Counting the bound states of the soft-core van der Waals potential

In the continuum in three dimensions, H = −∇² + V(r) (ħ = 1, mass ½), with V(r) = −60/(1 + r⁶). For E = 0, −20 and −40, limit the number N(ℓ) of levels below E with angular momentum ℓ, and the total Σ(2ℓ + 1)N(ℓ).

Limits and their constants are rounded outwards to the digits shown (lower ones down, upper ones up), before being turned into whole counts. The tables' limits and the percentages come from the printed numbers.

In t = ln r, N(ℓ) counts the levels of −d²/dt² − q below −λ², where λ = ℓ + ½ and q = r²(E − V). At E = 0, q = 60r²/(1 + r⁶), which peaks at r ≈ 0.89. As q ≤ 31.75 ≤ 6.5², only ℓ ≤ 5 can count (Hardy). Each nodal interval needs its own share of ∫q₊^p dt, where q₊ = max(q, 0) (Bargmann for p = 1, otherwise Glaser–Martin–Grosse–Thirring):
∫q₊ dt ≈ 36.276, times 1/2, gives N ≤ 18.14/λ
∫q₊² dt ≈ 725.52, times 3/16, gives N ≤ 136.1/λ³
∫q₊⁴ dt ≈ 483680, times 945/8192, gives N ≤ 55800/λ⁷
∫√q₊ dt ≈ 10.861, times 2/π, gives N ≤ 6.92, as V is monotonic (Calogero–Cohn)
Solvable wells in t, with y ∝ r^b, give both limits. Pöschl and Teller's c + Ay/(1 + y)² has ⌈(√(A + b²/4) − 2√(λ² − c))/b − ½⌉ levels. A negative count means none. Interval arithmetic proves:
(a) Aimed at ℓ = 4, y = (r/0.87)³ allows q ≥ −16.12 + 188y/(1 + y)², so N ≥ ⌈4.097 − 2√(λ² + 16.12)/3⌉.
(b) Aimed at ℓ = 0, y = (r/0.84)⁴ allows q ≥ −0.04 + 120y/(1 + y)², so N ≥ ⌈2.283 − √(λ² + 0.04)/2⌉.
(c) Aimed at ℓ = 4, y = (r/0.87)⁴ allows q ≤ 6 + 104y/(1 + y)², so N ≤ ⌈2.099 − √(λ² − 6)/2⌉ for λ² > 6.
(d) Aimed at ℓ = 0, y = (r/0.72)³ allows q ≤ 0.19 + 156y/(1 + y)², so N ≤ ⌈3.694 − 2√(λ² − 0.19)/3⌉.
The table has the three integral limits that depend on λ, which are to be rounded down, and the lettered ones, which are to be rounded up. Then come the range that all the limits prove, Calogero and Cohn's included, and the true N from a validated node count.
ℓ | p=1 | p=2 | p=4 | (a) | (b) | (c) | (d) | proved | N
0 | 36.3 | 1090 | 7150000 | 1.39 | 2.01 | none | 3.54 | 3–4 | 3
1 | 12.1 | 40.4 | 3270 | 1.23 | 1.52 | none | 2.74 | 2–3 | 2
2 | 7.26 | 8.72 | 91.5 | 0.94 | 1.02 | 1.85 | 2.06 | 2 | 2
3 | 5.19 | 3.18 | 8.68 | 0.54 | 0.53 | 0.85 | 1.38 | 1 | 1
4 | 4.04 | 1.50 | 1.50 | 0.07 | 0.03 | 0.22 | 0.71 | 1 | 1
5 | 3.30 | 0.82 | 0.37 | −0.45 | −0.47 | −0.36 | 0.04 | 0 | 0
The total, 35, is bracketed by 3 + 6 + 10 + 7 + 9 = 35 and 4 + 9 + 10 + 7 + 9 = 39. For ℓ ≤ 5, Bargmann alone allows 211, and all the integrals 84. Numerically, as λ rises from ½, N drops at λ ≈ 1.3818, 2.9586 and 4.7546. These have Σλ ≈ 9.0950 and Σλ³ ≈ 136.019, which are 50% and 99.9% of their Lieb–Thirring limits, 18.14 and 136.1.

At E = −20, q = 60r²/(1 + r⁶) − 20r², which peaks at r ≈ 0.79 and vanishes at 1.12. As q ≤ 17.65 ≤ 4.5², only ℓ ≤ 3 can count. The integrals are about 15.681, 180.08, 37856 and 6.0448, so N ≤ 7.841/λ, 33.77/λ³, 4367/λ⁷ and 3.85.
Morse's c + A(2y − y²) has ⌈(√A − √(λ² − c))/|b| − ½⌉ levels.
(a) Aimed at ℓ = 0, y = (r/0.79)² allows q ≥ −0.17 + 14(2y − y²), so N ≥ ⌈1.370 − √(λ² + 0.17)/2⌉.
(b) Aimed at ℓ = 2, y = (r/0.72)⁶ allows q ≤ 4.52 + 68y/(1 + y)², so N ≤ ⌈0.963 − √(λ² − 4.52)/3⌉ for λ² > 4.52.
(c) Aimed at ℓ = 0, y = (r/0.69)³ allows q ≤ 0.19 + 76y/(1 + y)², so N ≤ ⌈2.449 − 2√(λ² − 0.19)/3⌉.
ℓ | p=1 | p=2 | p=4 | (a) | (b) | (c) | proved | N
0 | 15.7 | 271 | 559000 | 1.04 | none | 2.29 | 2–3 | 2
1 | 5.23 | 10.1 | 256 | 0.59 | none | 1.50 | 1–2 | 1
2 | 3.14 | 2.17 | 7.16 | 0.10 | 0.53 | 0.81 | 1 | 1
3 | 2.25 | 0.79 | 0.68 | −0.40 | 0.04 | 0.14 | 0 | 0
The total, 10, is bracketed by 2 + 3 + 5 = 10 and 3 + 6 + 5 = 14.

At E = −40, q = 60r²/(1 + r⁶) − 40r², which peaks at r ≈ 0.68 and vanishes at 0.891. As q ≤ 6.76 ≤ 3.5², only ℓ ≤ 2 can count. The integrals are about 5.5951, 24.251, 740.44 and 3.5499, so N ≤ 2.798/λ, 4.548/λ³, 85.42/λ⁷ and 2.26.
(a) Aimed at ℓ = 0, y = (r/0.66)^(5/2) allows q ≥ −0.04 + 6.4(2y − y²), so N ≥ ⌈0.511 − 2√(λ² + 0.04)/5⌉.
(b) Aimed at ℓ = 2, y = r/0.68 allows q ≤ 0.06 + 6.7(2y − y²), so N ≤ ⌈2.089 − √(λ² − 0.06)⌉.
(c) Aimed at ℓ = 0, y = (r/0.61)³ allows q ≤ 0.1 + 27.6y/(1 + y)², so N ≤ ⌈1.322 − 2√(λ² − 0.1)/3⌉.
ℓ | p=1 | p=2 | p=4 | (a) | (b) | (c) | proved | N
0 | 5.60 | 36.4 | 11000 | 0.29 | 1.66 | 1.07 | 1–2 | 1
1 | 1.87 | 1.35 | 4.9995 | −0.10 | 0.61 | 0.35 | 0–1 | 0
2 | 1.12 | 0.30 | 0.14 | −0.50 | −0.39 | −0.33 | 0 | 0
The total, 1, is bracketed by 1 and 2 + 3 = 5.